Ising network of five spins with a uniform cavity mode

With Pauli matrices X, Y, Z, and no cut-off on the quanta, whose energy is the unit,
H = h + a†a + gV(a + a†), g = 0.5,
h = X₁ + X₂ + X₃ + X₄ + X₅ + Z₁Z₂ + Z₁Z₄ + Z₂Z₃ + Z₂Z₄ + Z₂Z₅ + Z₃Z₄ + Z₄Z₅,
V = Z₁ + Z₂ + Z₃ + Z₄ + Z₅.
Enclose the lowest energy E.

Bounds are rounded outwards (lower ones down, upper ones up). Gaps come from the printed numbers.

h has the lowest level −6.503. With |A|² = A†A, dropping |a + gV|² leaves h − 0.25V² ≥ −7.161, where
V² = 5 + 2(Z₁Z₂ + Z₁Z₃ + Z₁Z₄ + Z₁Z₅ + Z₂Z₃ + Z₂Z₄ + Z₂Z₅ + Z₃Z₄ + Z₃Z₅ + Z₄Z₅).
The bound ignores the commutators
C = [h, V] = −2i(Y₁ + Y₂ + Y₃ + Y₄ + Y₅),
D = [V, C] = −4(X₁ + X₂ + X₃ + X₄ + X₅),
C†C = 20 + 8(Y₁Y₂ + Y₁Y₃ + Y₁Y₄ + Y₁Y₅ + Y₂Y₃ + Y₂Y₄ + Y₂Y₅ + Y₃Y₄ + Y₃Y₅ + Y₄Y₅).

Eigenstates have ⟨[H, Va]⟩ = ⟨(C − V)a − gV²⟩ = 0. Adding cg times this and its adjoint turns the square into |a + g(1 − c)V − gcC|², and leaves h − g²[(1 + c²)V² − c(1 − c)D + c²C†C]. Its lowest level, a lower bound on E for any c, is at least −7.000 at c = 0.05, −6.899 at 0.1, −6.856 at 0.15, −6.873 at 0.2 and −6.953 at 0.25 (near the best of eleven values tried, 20 ms in all). For c = 0.15 the operator is
h − 0.255625V² + 0.031875D − 0.005625C†C = −1.390625 + 0.8725(X₁ + X₂ + X₃ + X₄ + X₅) − 0.045(Y₁Y₂ + Y₁Y₃ + Y₁Y₄ + Y₁Y₅ + Y₂Y₃ + Y₂Y₄ + Y₂Y₅ + Y₃Y₄ + Y₃Y₅ + Y₄Y₅) + 0.48875(Z₁Z₂ + Z₁Z₄ + Z₂Z₃ + Z₂Z₄ + Z₂Z₅ + Z₃Z₄ + Z₄Z₅) − 0.51125(Z₁Z₃ + Z₁Z₅ + Z₃Z₅).

The adiabatic bound works with the coordinate q = (a + a†)/2 instead. The zero-point energy of an oscillator of frequency κ gives a†a ≥ (1 − κ²)q² − (1 − κ)/2, and what is left can be minimized at each q. The lowest level of h + qV is concave in q, so it lies above its chords, and its slope is at most 5 in size. At q = 0, ±0.4, …, ±3.2 it is at least −6.503, −6.755, −7.2, −7.75, −8.416, −9.215, −10.149, −11.209, −12.385. With κ = 0.45 the worst piece is −6.31 − 1.1125q + 0.7975q² − 0.275, at q ≈ 0.697, so E ≥ −6.973. A finer and wider grid gives −6.966 at κ = 0.45, and a coherent state at q = 0.5 gives E ≤ −6.605.

Ritz gives −6.687 with 1 quantum, −6.734 with 2, −6.7521 with 4 and −6.7532910 with 8. From below, E ≥ x if every 32×32 pivot Fₙ = h + n − x − (n + 1)g²VFₙ₊₁⁻¹V is positive, where a completed square shows Fₙ ≥ n/2 for large n. With that and Ritz at 33 quanta, E is in [−6.7532932, −6.7532931] (70 ms). Relative to the shift from h's level (≈ 0.250) the gaps are 163% (square), 41% (commutator) and 85% (adiabatic).

uncertified means | h | V² | D | C†C
lowest level at c = 0 | −6.31 | 3.38 | 15.22 | 24.47
at c = 0.15 | −6.39 | 2.97 | 13.81 | 25.65
Ritz state, with ⟨a†a⟩ ≈ 0.24 | −6.32 | 2.66 | 12.72 | 28.59

As g varies, with the lower bounds on the left:
g | square | commutator (c) | adiabatic (κ) | E | coherent state
0.125 | −6.537 | −6.521 (0.15) | −6.540 (0.93) | [−6.516, −6.515] | −6.502
0.25 | −6.641 | −6.577 (0.15) | −6.634 (0.8) | [−6.555, −6.554] | −6.502
0.375 | −6.834 | −6.680 (0.15) | −6.775 (0.6) | [−6.628, −6.627] | −6.512
0.5 | −7.161 | −6.856 (0.15) | −6.966 (0.45) | [−6.754, −6.753] | −6.605
0.75 | −9.180 | −8.636 (0.1) | −8.612 (0) | [−8.273, −8.272] | −8.108
1 | −18.506 | −18.433 (0.03) | −18.855 (0) | [−18.362, −18.361] | −18.351